Four pairs in 14 random-matrix levels, with constant pairing

A grain has 14 twofold levels at ε₁, …, ε₁₄ = 0, 0.9, 2.2, 3.5, 3.7, 4.8, 5.8, 7.1, 8.3, 8.8, 9.8, 10.9, 12.2, 13. With b_i† creating a pair in level i and n_i = b_i†b_i = 0 or 1, H = Σ 2ε_i n_i − Σ G_ij b_i†b_j, where G_ij = 0.8 for all i and j. Bound the lowest energy E of 8 electrons that are all paired (1,001 states).

Bounds are rounded outwards (lower ones down, upper ones up). Gaps come from the printed numbers.

The best single filling of four levels gives E ≤ 13.2 − 3.2 = 10. Second-order perturbation theory lowers that by 0.8²/0.4 + 0.8²/2.6 + 0.8²/3 + 0.8²/4.6 + … (40 terms) ≈ 4.059, to 5.941, which the bounds below show to be over E. ⟨H⟩ is linear in the positive matrix P_ij = ⟨b_i†b_j⟩ of trace 4, and a single pair's energies are ≥ −3.43, 0.92, 3.34, 5.77, …, so E ≥ 4·(−3.43) = −13.72. Yang's cap of 4·11/14 = 22/7 on P's eigenvalues gives E ≥ (22/7)·(−3.43) + (6/7)·0.92 ≥ −10.00.

Projected BCS gives E ≤ 1.079 and diagonalization gives E ≤ 1.025, a gain of 8.975 on the single filling, and gaps are shares of that. Minimizing ⟨H⟩ under more and more conditions that every state obeys (⪰ 0 marks a Gram matrix) gives lower bounds:
(1) P ⪰ 0, ⟨n_i⟩ ≤ 1 and Σ⟨n_i⟩ = 4 (105 moments, 30 ms): E ≥ −12.506, gap 151%. This optimum has |P(1,2)| = 1.00, above √((1 − ⟨n₁⟩)(1 − ⟨n₂⟩)) = √((1 − 1.00)(1 − 1.00)), which (2) forbids.
(2) Holes, ⟨b_i b_j†⟩ ⪰ 0 (105 moments, 40 ms): E ≥ −7.245, gap 92%.
(3) Positive density matrices for all 91 sets of two levels (196 moments, 0.2 s): E ≥ −7.245, no gain to these digits.
(4) ⟨n_i n_j⟩ ⪰ 0 and Σ_j ⟨n_i n_j⟩ = 4⟨n_i⟩ (196 moments, 0.2 s): E ≥ 0.768, gap 2.9%.
(5) The 28 matrices ⟨m b_i†b_j + (1 − m) b_j b_i†⟩ ⪰ 0, with m = n_k or 1 − n_k and i, j ≠ k (196 moments, 0.4 s): E ≥ 0.768, no gain to these digits.
(6) Both halves of (5) separately, with Σ_(k≠i,j) ⟨n_k b_i†b_j⟩ = 3 P_ij for i ≠ j (1,288 moments, 2 s): E ≥ 0.781, gap 2.7%.
At (5), dropping (2) gives 0.764, (3) gives −6.495 and (4) gives −2.259.

Some of the moments at some of these optima (uncertified), beside the trial states':
optimum | (1) | (2) | (4) | projected BCS | diagonalization
⟨n₁⟩ | 1.00 | 0.50 | 0.82 | 0.82 | 0.82
⟨n₂⟩ | 1.00 | 0.50 | 0.77 | 0.76 | 0.76
⟨n₃⟩ | 0.63 | 0.50 | 0.65 | 0.63 | 0.63
⟨n₄⟩ | 0.32 | 0.50 | 0.43 | 0.44 | 0.44
⟨n₅⟩ | 0.29 | 0.50 | 0.40 | 0.41 | 0.41
⟨n₆⟩ | 0.19 | 0.47 | 0.26 | 0.27 | 0.27
⟨n₇⟩ | 0.14 | 0.30 | 0.18 | 0.19 | 0.19
⟨n₈⟩ | 0.10 | 0.19 | 0.12 | 0.13 | 0.12
⟨n₁₄⟩ | 0.03 | 0.05 | 0.03 | 0.03 | 0.03
P(4,1) | 0.57 | 0.50 | 0.20 | 0.22 | 0.21
P(4,3) | 0.45 | 0.50 | 0.28 | 0.28 | 0.28
P(4,5) | 0.31 | 0.50 | 0.35 | 0.28 | 0.29
P(4,6) | 0.25 | 0.48 | 0.26 | 0.25 | 0.26
P(4,14) | 0.10 | 0.16 | 0.09 | 0.10 | 0.10
P's top eigenvalue | 4.00 | 4.00 | 2.34 | 2.34 | 2.33

In all, E is 0.781 to 1.025, with the lower bound from step (6), whose own certificate isn't printed. Other sectors are bounded by separate runs of step (6) and of the trial states. A single electron added to level 5 blocks it and brings ε = 3.7, for an energy of 7.646 to 7.895, while 4 pairs have 0.781 to 1.025 and 5 have 6.945 to 7.244. The first minus the mean of the other two, an odd–even difference, is 3.511 to 4.032, so an unpaired electron in this level costs energy.